⁵⁹Cu in the p3/2–f5/2–p1/2 shell model with a surface delta force, spin 5/2

⁵⁹Cu is modelled as one proton and two neutrons outside an inert ⁵⁶Ni core, in the finite basis of the orbits 1p3/2, 0f5/2 and 1p1/2 at ε = 0, 0.8 and 1.1 MeV. They interact only through the surface delta force −4πA δ(Ω₁₂), with all radial integrals set to 1 and A = 0.6 MeV for pairs of isospin 0 and 0.4 MeV for isospin 1. Bound E, the lowest of the 32 levels with spin I = 5/2.

Bounds are rounded outwards (lower ones down, upper ones up). Gaps come from the printed numbers.

Diagonal elements of the interaction V, in MeV:
p3/2–p3/2, J = 0…3: −0.80, −0.72, −0.16, −0.72
p3/2–f5/2, J = 1…4: −2.16, −0.86, −0.45, −0.86 (T = 0) and 0, −0.14, 0, −0.46 (T = 1)
p3/2–p1/2, J = 1, 2: −1.20, −0.72 (T = 0) and 0, −0.32 (T = 1)
f5/2–f5/2, J = 0…5: −1.20, −0.98, −0.27, −0.55, −0.11, −0.86
f5/2–p1/2, J = 2, 3: −0.48, −1.20 (T = 0) and −0.48, 0 (T = 1)
p1/2–p1/2, J = 0, 1: −0.40, −0.60
Between J = 0 pairs in p3/2, f5/2, p1/2, V ≈ [−0.80, −0.98, −0.57; −0.98, −1.20, −0.69; −0.57, −0.69, −0.40].

Average over all determinants of protons (p3/2)¹, neutrons (p3/2)². Pair counts times means of the unrounded V, isospin 0 then 1, are 1.25·(−0.720) + 1.75·(−0.267) for p3/2–p3/2. With Σε = 0, this centroid, taken without regard to spin, is −1.37.

H is the sum over 3 pairs of V + (ε₁ + ε₂)/2, whose lowest eigenvalues, with their (J, T), are at least −3.043 (1, 0), −1.898 (0, 1), −1.669 (1, 0) and −1.497 (2, 0). So E ≥ 3·(−3.043) ≥ −9.13.

Minimizing ⟨H⟩ over two-body density matrices that obey necessary conditions gives a lower bound. Coupled to good angular momentum, the matrix has 63 entries, with ⟨I²⟩ = 35/4 (which fixes the spin only on average) and ⟨T²⟩ ≥ 3/4. D, Q and G require ⟨O†O⟩ ≥ 0 for O = aa, a†a† and a†a, and T1 and T2 require ⟨O†O + OO†⟩ ≥ 0 for a†a†a† and a†a†a, in blocks labelled by the rank and isospin of O. Where a row's optimum clearly violates a block not yet imposed, one is named.
conditions | blocks, largest size | E ≥ | gap | violated eigenvalue | time
D | 10, 5 | −5.33 | 36% | G(2, 0): −0.048 | 40 ms
DQ | 20, 5 | −5.33 | 36% | G(2, 0): −0.048 | 80 ms
DG | 22, 8 | −5.11 | 29% | T2(5/2, 1/2): −0.049 | 0.1 s
DQG | 32, 8 | −5.11 | 29% | T2(5/2, 1/2): −0.049 | 0.1 s
+T1 | 45, 22 | −5.11 | 29% | T2(5/2, 1/2): −0.049 | 0.2 s
+T2 | 60, 66 | −4.92 | 22% | – | 2 s
From above, diagonalization (79 states, 20 ms) gives −4.28. So −4.92 ≤ E ≤ −4.28 MeV, with the lower bound from the +T2 row, whose own certificate isn't printed. Gaps to that upper bound are shares of 2.91 MeV, the trial state's gain below the centroid.

In the trial state, the DQG certificate's squares make up its gap of 0.83 MeV (D 65%, G 35%). Of its 12 G blocks, these matter most. Listed, from unrounded values, are the lowest eigenvalue at the DQ optimum, the MeV lost if the block is dropped, its squares' value in the trial state, and the main transitions in its leading square.
block | eigenvalue | loss | value | transitions
(2, 0) | −0.05 | 0.075 | 0.19 | 34% p1/2→p3/2, 28% p1/2→f5/2, 27% f5/2→p1/2
(0, 1) | −0.04 | 0.0077 | 0.09 | 96% p1/2→p1/2

The orbits' occupations (uncertified), and the number of pairs in the fullest J = 0 isotriplet:
optimum | p3/2 | f5/2 | p1/2 | pairs
DQ | 1.33 | 1.39 | 0.28 | 0.35
DQG | 1.32 | 1.39 | 0.30 | 0.12
+T1 | 1.32 | 1.39 | 0.30 | 0.12
+T2 | 1.25 | 1.42 | 0.34 | 0.27
diagonalization | 1.34 | 1.31 | 0.35 | 0.40

With ⟨H⟩ ≤ −4.27 (just above the upper bound) added, the last rung proves that the lowest state has, on average, 0.66 to 2.00 nucleons in p3/2, 0.74 to 2.03 in f5/2 and 0.00 to 0.96 in p1/2. So p3/2 holds at least 1.00 fewer than the 3 of simple filling.